How much frustration a ferromagnet on the J₁–J₂ triangular lattice survives, J = (−1, J₂)

Spins 1/2 sit on the infinite J₁–J₂ triangular lattice. Its 2D cell has one site (A), and A(1,0) is A shifted by (1,0) cells. Each cell's six bonds form two symmetry classes:
class 1, J₁ = −1: A–A(1,0), A–A(0,1), A–A(1,−1) (first neighbours, making a connected net)
class 2, J₂ > 0: A–A(1,1), A–A(2,−1), A–A(1,−2) (second neighbours, making separate nets)
H = Σ J Sᵢ·Sⱼ counts each bond once, with ħ = 1. Bound J₂*, the largest J₂ at which the fully polarized state is a ground state.

Bounds are rounded outwards (lower ones down, upper ones up), and a tiny safety margin can shift even round values. Gaps come from the printed bounds.

Let p₁, p₂ average the singlet projector Π = 1/4 − S·S by class. A cell's energy exceeds the polarized state's by 3p₁ − 3J₂p₂. Three spins obey aΠ₁₂ + bΠ₂₃ ≥ Π₁₃/(1/a + 1/b) for a, b > 0, like conductances in series. The path A–A(1,0)–A(1,1) spans a class-2 bond. Sharing each ferromagnetic coupling among that path's symmetry copies gives 1/2 to each of its two class-1 bonds. So J₂* ≥ 1/(2 × 2) = 1/4.

To test magnons of long wavelength, tilt the spins by small angles proportional to u = 0 on A, growing by 0 and 1 per cell along the axes. A bond's Π is then proportional to (Δu)², and by class Σ(Δu)² is 2 × 1² = 2 and 2 × 1² + 2² = 6. So J₂* ≤ 2/6 = 1/3 < 0.334.

A search for compact bound states of two, three or four magnons found none that beats one magnon.

Spread the coefficients of 3p₁ − 3J₂p₂ over a cluster to make an operator W, perhaps with added terms whose weights cancel over equivalent places. If W ≥ 0, then summing its symmetry copies shows that no state lies below the polarized one, so J₂* ≥ J₂. Here is one of 10 clusters tried with tuned weights, the best trade-off of bound and simplicity in its size range:
I, a tetrahedron: A, A(1,0), A(0,−1), A(−1,1)
The table has the best J₂ at which a search by Newton's method certified each, to 0.001, with the number of free weights in brackets.
cluster | sites | equal weights | tuned weights | added pair terms | added four-site terms | gap relative to 0.334 | seconds
I | 4 | 0.333 | none free | none free | none free | 0.30% | <0.1

At J₂ = 0.33, number the sites of I from 1 to 4 and share out these weights evenly:
Π, class 1, total 3: 3 over 1–2, 1–3, 1–4
Π, class 2, total −0.99: −0.99 over 2–3, 2–4, 3–4
Interval Cholesky factorization proves W ≥ 0.0049 outside the polarized multiplet, where it vanishes, so J₂* ≥ 0.33. The table's 0.333 comes from a separate certificate at that J₂, with equal weights.

The best lower bound is the table's entry for I with equal weights, whose certificate isn't printed. So 0.333 ≤ J₂* ≤ 0.334. The two sides are only 0.001 apart.